The vertical singlet–triplet gap of fluoramine, by partitioning

Fluoramine, NH₂F, has the mirror plane yz, with z pointing from N to F and the NH₂ bisector tilted by ω from −z towards +y. It has N–H = 1.03 Å, N–F = 1.42 Å, ∠HNH = 104° and ω = 70°. Ĥ is the Coulomb Hamiltonian of 12 electrons (6 more are frozen) in 9 orbitals: 4a′² 1a″² 5a′² 6a′² 2a″² 7a′² of Hartree–Fock (RHF) in cc-pVDZ, and the 3 virtual combinations closest to the STO-3G space. Its rounded integrals define a finite-basis problem, not the continuum one. Energies are in mEh, with totals counted from E(RHF) = −154.971 Eh. The Fock levels are 4a′ −1127 (57% on N), 1a″ −731 (40% on N), 5a′ −692 (66% on F), 6a′ −649 (74% on F), 2a″ −576 (63% on F), 7a′ −462 (75% on N), 8a′ 375 (63% on N), 9a′ 544 (60% on H) and 3a″ 562 (58% on H). Percentages are uncertified weights of orbitals on sets of like atoms and, below, of vectors in excitations i → a of the RHF determinant (only the largest are listed). The active orbitals are then relaxed to minimize the mean energy of the two states below (CASSCF), and keep their names.

Bound G = E(triplet) − E(singlet) between the lowest states of each spin in these orbitals (labels in Cs), from growing sets of perturbatively selected configurations. Bounds are rounded outwards. Widths are taken from the printed bounds; other table entries, intermediate steps and diagnostics use unrounded values.

As an exception, the bounds on G come from the printed bounds on the two energies. The Ritz bound U is rounded up.

Each set starts from the heaviest configuration in its spin's lowest state, as found by an untimed diagonalization. The kept configurations give a Ritz bound U, with residual r. Replacing Ĥ's block among the others by anything smaller gives a lower bound, as a small Schur complement. Two choices are a flat floor q, and a scaled diagonal U + κ(D − U), with D each configuration's mean energy. The best q and κ are found from that whole block, and proved by Cholesky factorizations. For small r, the scaled bound is usually about U − e₂/κ, where e₂ = Σr²/(D − U) is the second-order correction.

The singlet (1292 ¹A′ states) starts from RHF's occupations. Its largest second-order terms are 9.60 (6a′² → 8a′²), 7.51 (5a′ 6a′ → 8a′²) and 5.13 (4a′ 1a″ → 9a′ 3a″). With a residual norm of 387.28 and q = 208, the flat bound is 105.42 − √(102.58² + 387.28²) ≈ −295.3.
kept | ms | U | ‖r‖ | q | flat bound | e₂ | κ | scaled bound | state that limits κ
1 | 1400 | 2.9 | 387 | 208 | −295.3 | 85.2 | 0.40 | −165.9 | 43% 7a′ → 8a′
6 | 1100 | −21.3 | 339 | 239 | −254.9 | 54.4 | 0.49 | −122.4 | 30% 6a′ → 8a′
25 | 1200 | −51.7 | 227 | 243 | −192.5 | 23.8 | 0.51 | −97.7 | 31% 6a′ → 8a′
87 | 1600 | −74.8 | 98.4 | 256 | −116.5 | 2.77 | 0.57 | −80.2 | 7.2% 1a″ 5a′² 6a′² 2a″ → 8a′² 9a′² 3a″²
238 | 1200 | −76.9 | 57.9 | 930 | −81.2 | 0.883 | 0.58 | −78.6 | 9.9% 1a″ 5a′² 6a′² 2a″ → 8a′² 9a′² 3a″²
581 | 3100 | −77.82 | 21.8 | 954 | −78.40 | 0.105 | 0.59 | −78.02 | 14% 1a″ 5a′² 6a′² 2a″ → 8a′² 9a′² 3a″²
With 238 kept, the scaled bound is 0.66 under the uncertified −77.938, and the flat one 3.3. Plain U − e₂ is no bound: with 6 kept it gives −75.7, above that −77.938.

The triplet (1692 ³A′ states) starts from 7a′ → 8a′. Its largest second-order terms are 14.8 (5a′ 6a′ → 8a′²), 5.43 (4a′ 1a″ 7a′ → 8a′ 9a′ 3a″) and 5.18 (1a″ 2a″ 7a′ → 8a′ 3a″²). With a residual norm of 349.03 and q = 301, the flat bound is 261.06 − √(39.94² + 349.03²) ≈ −90.3.
kept | ms | U | ‖r‖ | q | flat bound | e₂ | κ | scaled bound | state that limits κ
1 | 4600 | 221.2 | 349 | 301 | −90.3 | 76.9 | 0.26 | 28.9 | 71% 6a′ → 8a′
6 | 4100 | 198.0 | 315 | 311 | −80.8 | 52.1 | 0.33 | 67.6 | 71% 6a′ → 8a′
28 | 4000 | 180.4 | 251 | 322 | −25.5 | 33.3 | 0.40 | 102.4 | 85% 6a′ → 8a′
106 | 5000 | 156.4 | 149 | 333 | −7.7 | 10.1 | 0.46 | 133.2 | 84% 6a′ → 8a′
303 | 3700 | 147.0 | 66.9 | 581 | 16.4 | 1.26 | 0.57 | 144.5 | 28% 2a″ → 3a″
761 | 5900 | 145.67 | 28.6 | 673 | −120.25 | 0.199 | 0.60 | 145.30 | 7.0% 1a″ 5a′ 6a′ 2a″ → 9a′² 3a″²
With 303 kept, the scaled bound is 0.93 under the uncertified 145.427, and the flat one 130. Plain U − e₂ is no bound: with 6 kept it gives 145.9, above that 145.427. Ignoring the signs outside the kept 303, as Gershgorin's discs do, would cut κ from 0.57 to −0.66.

Factorizations show that no other symmetry of either spin in this space falls below its bound. Row by row, with the better lower bound, G lies in [26.0, 387.1], [88.9, 320.4], [154.1, 278.1], [208.0, 236.6], [221.4, 225.6] and [223.12, 223.69]. The last is [6.071, 6.087] eV, with a width of 0.26% of the uncertified |G| = 223.4 mEh. In this space the singlet is lower, as row 1 is the first to show.

Varying N–F, with new orbitals and about 45% kept:
N–F | singlet | energy | triplet | energy | G
1.20 Å | ¹A′, 97% RHF's occupations | [−12.24, −12.13] | ³A′, 89% 7a′ → 8a′ | [224.63, 225.13] | [236.76, 237.37]
1.42 Å | ¹A′, 95% RHF's occupations | [−78.02, −77.82] | ³A′, 93% 7a′ → 8a′ | [145.30, 145.67] | [223.12, 223.69]
1.70 Å | ¹A′, 89% RHF's occupations | [−66.60, −66.22] | ³A′, 86% 7a′ → 8a′ | [48.17, 48.48] | [114.39, 115.08]
1.90 Å | ¹A′, 81% RHF's occupations | [−48.32, −48.15] | ³A′, 73% 7a′ → 8a′ | [20.18, 20.36] | [68.33, 68.68]
2.30 Å | ¹A′, 60% RHF's occupations | [−23.766, −23.754] | ³A′, 70% 7a′ → 8a′ | [−4.537, −4.491] | [19.217, 19.275]

So G falls at each step from 1.20 Å to 2.30 Å.